Choosing N-representability conditions beyond P, Q and G: 8 electrons in 8 orbitals of the singlet [OH][Al] with its O–H bond stretched to 1.95 Å

The singlet AlHO (SMILES [OH][Al]), with its O–H bond stretched from 0.95 to 1.95 Å. It lies along z. Bond lengths in Å: O–Al 1.65. We keep 8 electrons in 8 atom-centred combinations of RHF/cc-pVDZ orbitals, and freeze the other 14. They are 1 = s(O), 2 = p(O→H), 3 = s(H), 4 = px(O), 5 = py(O), 6 = px(Al), 7 = py(Al), 8 = sp(Al→O).

H = Σ h_pq E_pq + ½ Σ (pq|rs)(E_pq E_rs − δ_qr E_ps), where E_pq = a_p†a_q + b_p†b_q, and a and b annihilate up and down electrons. Our bounds are for this finite model, defined by these rounded integrals, with h_pq = h_qp, (pq|rs) = (qp|rs) = (rs|pq) and all others zero. Repulsion integrals under 5 were replaced by their mean field. All energies are in millihartree.
h11 = −5531, h22 = −4883, h33 = −2263, h44 = −4796, h55 = −4796, h66 = −1864, h77 = −1864, h88 = −2287, h12 = 124, h13 = −57, h18 = −555, h23 = 41, h28 = 44, h38 = 56, h46 = −37, h57 = −37
(11|11) = 828, (11|22) = 776, (11|33) = 267, (11|44) = 766, (11|55) = 766, (11|66) = 254, (11|77) = 254, (11|88) = 328, (22|22) = 786, (22|33) = 290, (22|44) = 700, (22|55) = 700, (22|66) = 249, (22|77) = 249, (22|88) = 322, (33|33) = 611, (33|44) = 261, (33|55) = 261, (33|66) = 150, (33|77) = 150, (33|88) = 174, (44|44) = 768, (44|55) = 692, (44|66) = 254, (44|77) = 248, (44|88) = 322, (55|55) = 768, (55|66) = 248, (55|77) = 254, (55|88) = 322, (66|66) = 316, (66|77) = 280, (66|88) = 285, (77|77) = 316, (77|88) = 285, (88|88) = 315
(12|12) = 155, (14|14) = 150, (15|15) = 150, (18|18) = 9, (23|23) = 7, (24|24) = 39, (25|25) = 39, (28|28) = 15, (45|45) = 38, (46|46) = 5, (48|48) = 14, (57|57) = 5, (58|58) = 14, (67|67) = 18, (68|68) = 26, (78|78) = 26
(11|12) = −31, (11|13) = 8, (11|18) = 41, (11|23) = −30, (11|28) = 15, (11|38) = −16, (11|46) = −12, (11|57) = −12, (22|12) = −17, (22|13) = 8, (22|18) = 42, (22|23) = −26, (22|28) = 17, (22|38) = −15, (22|46) = −8, (22|57) = −8, (33|12) = 36, (33|13) = −5, (33|18) = 17, (33|28) = 19, (44|12) = −20, (44|13) = 7, (44|18) = 41, (44|23) = −24, (44|28) = 13, (44|38) = −15, (44|46) = −9, (44|57) = −7, (55|12) = −20, (55|13) = 7, (55|18) = 41, (55|23) = −24, (55|28) = 13, (55|38) = −15, (55|46) = −7, (55|57) = −9, (66|12) = −26, (66|23) = −5, (66|28) = −19, (66|38) = −10, (77|12) = −26, (77|23) = −5, (77|28) = −19, (77|38) = −10, (88|12) = −37, (88|18) = 8, (88|28) = −24, (88|38) = −12, (88|46) = 7, (88|57) = 7
(12|13) = −11, (12|18) = 7, (12|23) = 7, (12|28) = 25, (12|38) = 8, (12|46) = −5, (12|57) = −5, (14|16) = −9, (14|48) = 24, (14|68) = 17, (15|17) = −9, (15|58) = 24, (15|78) = 17, (36|68) = −5, (37|78) = −5, (48|68) = 13, (58|78) = 13

How cheaply can we bound the energy E of the lowest singlet to within 0.5? The variational 2-RDM (two-electron reduced density matrix) lower bound, or bootstrap, is a semidefinite program. Its unknowns are the one- and two-body moments (expectation values), and it minimizes ⟨H⟩ under conditions that the true state meets. The moments that it finds, the minimizer, need not be those of any state. They can be taken real, and averaged over spin rotations and the changes of orbitals' signs that leave H unchanged. We start with the sum rules ⟨N⟩ = 8, ⟨E_pq N⟩ = 8⟨E_pq⟩ and ⟨S²⟩ = 0, and with ⟨O†O⟩ ≥ 0 for every O that removes two electrons (the P condition), adds two (Q) or moves one (G). At each step we try further conditions, going on to larger ones, up to a limit, if none gains much. We shortlist them by their results, and from that list keep the cheapest that meets the target, or else the cheapest that gains at least two thirds as much as the best.

For orbital 1, say, α1 = a1†a1, β1 = b1†b1, α1′ = 1 − α1, n1 = E11, m1 = 2 − n1, q1 = n1 − 1, S1 is its spin, and z1, s1 and d1 project on zero, single and double occupation. A configuration lists the number of electrons in each orbital. The upper bound comes from a trial state, here the lowest singlet eigenvector, at −21345.56. Its main configurations, with their weights rounded down, are 21122000 37.3%, 11122001 11.2%, 21112100 8.1%, 21121010 8.1%, 22022000 7.9%, 22012100 4.0%. Numbers are computed in floating point unless they are called proved. Proved bounds are rounded outwards. Unproved energies and gains can be off by 1 in their last digit, as we round them so that they add up. Working uses the printed numbers, an expectation value given without working uses the unrounded moments, and a 0 may be a small number rounded.

Step 1. P, Q and G give −21350.74, which leaves a gap of 5.18. We show a few of the moments, rounded, in units of 10⁻⁴. We mostly pick ones that differ a lot from the trial state's, or that a test below depends on.
moment | meaning | trial state | minimizer
d7 | py(Al) doubly occupied | 21 | 20
s3 | s(H) singly occupied | 7314 | 7410
m5n7 | holes in py(O) times electrons in py(Al) | 1774 | 1848
S3·S4 | spin correlation of s(H) and px(O) | −80 | −166
S3·S5 | spin correlation of s(H) and py(O) | −80 | −166
E82 | an electron from p(O→H) to sp(Al→O) | −2236 | −2264
E23E82 | electrons from s(H) to p(O→H) and from p(O→H) to sp(Al→O) | −1317 | −1333
Against the trial state, the minimizer changes the terms of H that move no electrons by −4.3. Among the others, it saves most on moving an electron from p(O→H) to sp(Al→O) (−1.1), then a pair from s(O) to p(O→H) (−1.0), then an electron from px(O) to px(Al) (−0.5).

To find the numbered tests, we scan thousands of simple inequalities at the minimizer, and pick a few that it breaks, favouring short ones with a large estimated gain. For contrast, we sometimes add one that it meets.

Erdahl's T1 condition is ⟨O†O + OO†⟩ ≥ 0 for any sum O of products of three annihilators. The three-body terms cancel.
(1) This tests the amplitude for moving an electron from s(H) to sp(Al→O) with the T1 operators u = a2a3b3, v = a2a3b8 and w = a2b3a8, writing (u,v) for ⟨u†v + vu†⟩.
(u,u) = ⟨α2α3β3 + α2′α3′β3′⟩ = ⟨1 − α2 − α3 − β3 + α2α3 + α2β3 + α3β3⟩ = 48
(v,v) = ⟨α2α3β8 + α2′α3′β8′⟩ = ⟨1 − α2 − α3 − β8 + α2α3 + α2β8 + α3β8⟩ = 199
(w,w) = ⟨α2β3α8 + α2′β3′α8′⟩ = ⟨1 − α2 − β3 − α8 + α2β3 + α2α8 + β3α8⟩ = 3520
(u,v) = ⟨−b8†b3 + b8†b3α2 + b8†b3α3⟩ = −11
(u,w) = ⟨a8†a3 − a8†a3α2 − a8†a3β3⟩ = −455
(v,w) = ⟨−a3†b8†b3a8⟩ = −50
For O = 8u + v + w, (O,O) = 64(48) + 199 + 3520 + 16(−11) + 16(−455) + 2(−50) = −765, which is impossible. The trial state gives 251. Mixing in 765/1016 ≈ 75% of the trial state would repair it, so alone it can close at most that much of the gap.

(2) X = m5 − n7, or 2 less the electrons in py(O) and py(Al), takes integer values, so X² ≥ X.
⟨X⟩ = ⟨m5 − n7⟩ = 1840 − 1792 = 48
⟨X²⟩ = ⟨m5 + n7 + 2 z5 + 2 d7 − 2 m5n7⟩ = 1840 + 1792 + 2(27) + 2(20) − 2(1848) = 30
⟨½X(X − 1)⟩ = ½(30) − ½(48) = −9, which is impossible. The trial state gives 3.3.

(3) X = q2 + q3 + n8 − m1, the electrons in s(O), p(O→H), s(H) and sp(Al→O) less 4, takes integer values, so X² ≥ X.
⟨X⟩ = ⟨q2 + q3 + n8 − m1⟩ = 1824 + (−1979) + 2712 − 2462 = 95
⟨X²⟩ = ⟨2 + m1 + n8 + 2 z1 − s2 − s3 + 2 d8 − 2 m1q2 − 2 m1q3 − 2 m1n8 + 2 q2q3 + 2 q2n8 + 2 q3n8⟩ = 20000 + 2462 + 2712 + 2(152) − 7089 − 7410 + 2(148) − 2(723) − 2(−550) − 2(2622) + 2(−2495) + 2(341) + 2(−663) = 51
⟨½X(X − 1)⟩ = ½(51) − ½(95) = −22, which is impossible. The trial state gives 6.4. So alone it can close at most 22/28.4 ≈ 77% of the gap.

(4) W = 5 S5·S7 − 3 S3·S7 vanishes unless py(Al) has an unpaired electron. If only orbital 5 has one too, W ≥ −15/4, and if only 3 has, W ≥ −¾. If both have, W is ½ in the quartet and −4 or 3 in the doublets. So W ≥ −4 s7.
⟨4 s7 + 5 S5·S7 − 3 S3·S7⟩ = 4(1752) + 5(−1298) − 3(127) = 137, so it holds. The trial state gives 252.

T2 is like T1, but for products of a creator followed by two annihilators. T2′ extends T2 by letting each of its two squares add its own single annihilators, on any of the same orbitals, to O. Braces limit O to some orbitals. Three sets in braces give the orbitals for each of O's three factors. Doublet or quartet limits O to that spin. We can ask that a few orbitals have a positive reduced density matrix, with only the electron numbers and spins that the other orbitals can complete. Its higher moments are new unknowns, shared with any other condition on those orbitals.
A condition's cost is its number of Lagrange multipliers: one for an equation or inequality, and r(r + 1)/2 for each spin block with r rows, which makes 6304 for P, Q and G. Its least eigenvalue is that of its matrix at the current minimizer, in the moments' units, with a row for each distinct product of operators. Its gain is the rise in the bound when we add it and solve again. A density matrix has a row for each allowed state. Higher moments are chosen to make the least eigenvalue as large as possible, even where kept conditions share them.
To search for good orbitals for a type of condition, we estimate the gains of many choices, solve with up to three of the most promising, and list the best. Other candidates may just take the orbitals of a numbered test. In all we solve with 16 conditions, and list 11.
condition | cost | least eigenvalue | gain
(3) alone | 1 | – | 0.08
(1) alone | 1 | – | 0.20
(1) with any coefficients | 6 | −12 | 0.22
density matrix of {5,7} | 15 | −1.1 | 0.03
(2) for every choice of orbitals | 28 | – | 0.08
density matrix of {1,2,8} | 105 | −0.43 | 0.33
T2′ on {5,7}†{3,8}{2,3,8} | 372 | −24 | 0.31
T1 on {1,2,3,5,8} | 875 | −24 | 0.85
density matrix of {1,2,3,8} | 945 | −0.55 | 1.68
quartet T2 on {1,3,4,6,8}†{1,3,4,8}{2,3,4,8} | 1275 | −11 | 0.52
T1 on {2,3,5}{1,2,3,5}{1,3,7,8} | 1312 | −23 | 0.94
We keep the density matrix of {1,2,3,8}, and the gap falls to 3.50.

Step 2.
moment | meaning | trial state | minimizer
S2·S4 | spin correlation of p(O→H) and px(O) | 72 | 98
S3·S4 | spin correlation of s(H) and px(O) | −80 | −115
S3·S5 | spin correlation of s(H) and py(O) | −80 | −115
E64 | an electron from px(O) to px(Al) | 5322 | 5345
E75 | an electron from py(O) to py(Al) | 5322 | 5345

We solve with 23 conditions, and list 12. From a long list like this one we also drop some at random, but never the best of all.
condition | cost | least eigenvalue | gain
T1 on {2,3,5,7} | 220 | −6.4 | 0.03
T2 on {3,4,6} | 423 | −1.2 | 0.00
density matrix of {4,5,6,7} | 945 | −0.08 | 0.18
T1 on {2,3,5}{1,2,3,5}{1,3,7,8} | 1312 | −14 | 0.14
T1 on {1,2,3,5,7,8} | 2695 | −15 | 0.24
T1 on {2,3,4}{3,6,7,8}{1,2,3,4,5} | 3688 | −13 | 0.27
T2′ on {2,3,5,7,8}†{2,3,5}{2,3,7} | 3705 | −11 | 0.04
T1 on {2,3,4,5,6,7,8} | 6958 | −16 | 0.30
T1 on {1,2,3,4,5}{1,2,3,4,5,7}{1,2,3,4,5,6,8} | 10455 | −18 | 0.58
T2′ on {1,3,4,5,6,7}†{2,3,4}{2,3,6,7} | 10530 | −14 | 0.12
quartet T2 on {1,2,3,4,5,8}†{1,3,4,5,6,7,8}{2,3,4,5,6,7,8} | 14196 | −13 | 0.61
all of T1 | 15792 | −18 | 0.73
The last addition has cut the gain of T1 on {2,3,5}{1,2,3,5}{1,3,7,8} from 0.94 to 0.14. We keep T1 on {1,2,3,4,5}{1,2,3,4,5,7}{1,2,3,4,5,6,8}, and the gap falls to 2.92.

Step 3.
moment | meaning | trial state | minimizer
m4 | holes in px(O) | 1737 | 1799
S3·S4 | spin correlation of s(H) and px(O) | −80 | −99
S4·S6 | spin correlation of px(O) and px(Al) | −1258 | −1293
E64 | an electron from px(O) to px(Al) | 5322 | 5340
E75 | an electron from py(O) to py(Al) | 5322 | 5336

We solve with 8 conditions, and list 6.
condition | cost | least eigenvalue | gain
density matrix of {4,5,6,7} | 945 | −0.04 | 0.04
T2 on {1,2,3,4} | 2380 | 6.3 | 0.00
all of T1 | 15792 | −3.9 | 0.15
T2 on {2,3,4,6,7,8} | 27531 | −12 | 0.21
T2′ on {2,3,4,5,6,8} | 30201 | −21 | 0.56
T2′ on {1,2,3,6,7,8}†{2,3,6,7,8}{1,2,3,4,5,8} | 62443 | −63 | 1.88
We keep T2′ on {1,2,3,6,7,8}†{2,3,6,7,8}{1,2,3,4,5,8}, and the gap falls to 1.04.

In one more step we solve with 6 conditions, but the one that we would keep narrows the gap by only 2%. We stop without it.

These three additions cost 73843, and fall short of the target. Leaving out each addition in turn would lose 0.00, 0.06 and 1.88. For comparison, P, Q and G would leave 3.07 with all of T1 at a cost of 15792, or 0.51 with all of T2′ at a cost of 164856.

For the conditions that we kept, the Lagrange multipliers write H as a constant plus terms with nonnegative expectation values (a sum-of-squares certificate, too long to print). Rounding them and the trial state, checking in exact arithmetic and rounding the result outwards proves −21346.60 ≤ E ≤ −21345.55.
Evaluating the certificate in the trial state shows where the remaining gap is, rounded so as to add up: 0.09 in P, 0.05 in Q, 0.41 in G, 0.01 in the density matrix of {1,2,3,8}, 0.02 in T1 on {1,2,3,4,5}{1,2,3,4,5,7}{1,2,3,4,5,6,8} and 0.46 in T2′ on {1,2,3,6,7,8}†{2,3,6,7,8}{1,2,3,4,5,8}.